⁷⁵Rb in the p3/2–f5/2–p1/2 shell model with a surface delta force, spin 1/2

⁷⁵Rb is modelled as nine protons and ten neutrons outside an inert ⁵⁶Ni core, in the finite basis of the orbits 1p3/2, 0f5/2 and 1p1/2 at ε = 0, 0.8 and 1.1 MeV. They interact only through the surface delta force −4πA δ(Ω₁₂), with all radial integrals set to 1 and A = 0.6 MeV for pairs of isospin 0 and 0.4 MeV for isospin 1. Bound E, the lowest of the 199 levels with spin I = 1/2.

Bounds are rounded outwards (lower ones down, upper ones up). Gaps come from the printed numbers, and each set of other percentages is rounded to sum to 100%, counting any unlisted rest.

Diagonal elements of the interaction V, in MeV:
p3/2–p3/2, J = 0…3: −0.80, −0.72, −0.16, −0.72
p3/2–f5/2, J = 1…4: −2.16, −0.86, −0.45, −0.86 (T = 0) and 0, −0.14, 0, −0.46 (T = 1)
p3/2–p1/2, J = 1, 2: −1.20, −0.72 (T = 0) and 0, −0.32 (T = 1)
f5/2–f5/2, J = 0…5: −1.20, −0.98, −0.27, −0.55, −0.11, −0.86
f5/2–p1/2, J = 2, 3: −0.48, −1.20 (T = 0) and −0.48, 0 (T = 1)
p1/2–p1/2, J = 0, 1: −0.40, −0.60
Between J = 0 pairs in p3/2, f5/2, p1/2, V ≈ [−0.80, −0.98, −0.57; −0.98, −1.20, −0.69; −0.57, −0.69, −0.40].

Average over all determinants of protons (p3/2)⁴ (f5/2)⁵, neutrons (p3/2)⁴ (f5/2)⁶. Pair counts times means of the unrounded V, isospin 0 then 1, are 10·(−0.720) + 18·(−0.267) for p3/2–p3/2, 22·(−0.900) + 66·(−0.200) for p3/2–f5/2 and 17.5·(−0.771) + 37.5·(−0.240) for f5/2–f5/2. With Σε = 8.8, this centroid, taken without regard to spin, is −58.70.

H is the sum over 171 pairs of V + (ε₁ + ε₂)/18, whose lowest eigenvalues, with their (J, T), are at least −3.536 (1, 0), −2.337 (0, 1), −2.011 (1, 0), −1.993 (2, 0) and −1.967 (3, 0). So E ≥ 171·(−3.536) ≥ −604.66. By Sasaki's bound one pair state holds at most (19 − 1)/2 = 9 pairs, so filling the multiplets gives E ≥ 27·(−3.536) + 27·(−2.337) + 27·(−2.011) + 45·(−1.993) + 45·(−1.967) ≥ −391.07.

Minimizing ⟨H⟩ over two-body density matrices that obey necessary conditions gives a lower bound. Coupled to good angular momentum, the matrix has 63 entries, with ⟨I²⟩ = 3/4 and ⟨T²⟩ ≥ 3/4. D, Q and G require ⟨O†O⟩ ≥ 0 for O = aa, a†a† and a†a, and T1 and T2 require ⟨O†O + OO†⟩ ≥ 0 for a†a†a† and a†a†a, in blocks labelled by the rank and isospin of O. Where a row's optimum clearly violates a block not yet imposed, one is named.
conditions | blocks, largest size | E ≥ | gap | violated eigenvalue | time
D | 10, 5 | −295.57 | 3555% | G(1, 0): −8.5 | 40 ms
DQ | 20, 5 | −73.33 | 126% | G(2, 0): −0.44 | 50 ms
DG | 22, 8 | −71.97 | 105% | Q(2, 1): −0.20 | 70 ms
DQG | 32, 8 | −69.21 | 62% | T2(5/2, 1/2): −0.10 | 80 ms
+T1 | 45, 22 | −69.21 | 62% | T2(5/2, 1/2): −0.10 | 0.2 s
+T2 | 60, 66 | −67.58 | 37% | – | 0.8 s
From above, diagonalization (1,935 states, 0.6 s) gives −65.18. So −67.58 ≤ E ≤ −65.18 MeV, with the lower bound from the +T2 row, whose own certificate isn't printed. Gaps to that upper bound are shares of 6.48 MeV, the trial state's gain below the centroid.

In the trial state, the DQG certificate's squares make up its gap of 4.03 MeV (G 69%, Q 31%). Of its 12 G blocks, these matter most. Listed, from unrounded values, are the lowest eigenvalue at the DQ optimum, the MeV lost if the block is dropped, its squares' value in the trial state, and the main transitions in its leading square.
block | eigenvalue | loss | value | transitions
(1, 0) | −0.21 | 1.2 | 0.43 | 39% f5/2→p3/2, 28% p3/2→p3/2, 20% p3/2→f5/2
(2, 1) | −0.09 | 0.25 | 0.61 | 22% f5/2→f5/2, 19% p1/2→p3/2, 17% p3/2→p3/2
(1, 1) | −0.09 | 0.19 | 0.84 | 32% f5/2→p3/2, 23% f5/2→f5/2, 21% p3/2→f5/2
(2, 0) | −0.44 | 0.11 | 0.36 | 35% p1/2→p3/2, 30% p1/2→f5/2, 22% f5/2→p1/2
(3, 0) | −0.20 | 0.059 | 0.37 | 39% f5/2→p3/2, 27% f5/2→f5/2, 20% p3/2→p3/2
(0, 1) | −0.17 | 0.023 | 0.17 | 43% p1/2→p1/2, 31% p3/2→p3/2, 26% f5/2→f5/2

The orbits' occupations (uncertified), and the number of pairs in the fullest J = 0 isotriplet:
optimum | p3/2 | f5/2 | p1/2 | pairs
DQ | 6.29 | 9.82 | 2.89 | 4.06
DQG | 6.84 | 9.62 | 2.54 | 2.52
+T1 | 6.84 | 9.62 | 2.54 | 2.52
+T2 | 6.91 | 9.48 | 2.61 | 2.70
diagonalization | 6.79 | 9.64 | 2.57 | 2.51

The lowest level of each of these spins, with the same H, has these two lower bounds and upper bound:
I | DQG | +T2 | E ≤
1/2 | −69.21 | −67.58 | −65.18
3/2 | −68.97 | −67.39 | −65.46
5/2 | −68.57 | −67.06 | −65.39
7/2 | −67.99 | −66.56 | −64.66
9/2 | −67.21 | −65.85 | −64.06
11/2 | −66.16 | −64.86 | −62.88
13/2 | −64.82 | −63.56 | −61.70
These figures can't order I = 1/2, 5/2, 7/2 or 9/2 against I = 3/2. Above the I = 3/2 level, I = 11/2 lies at 0.60 to 4.51 and I = 13/2 lies at 1.90 to 5.69 MeV.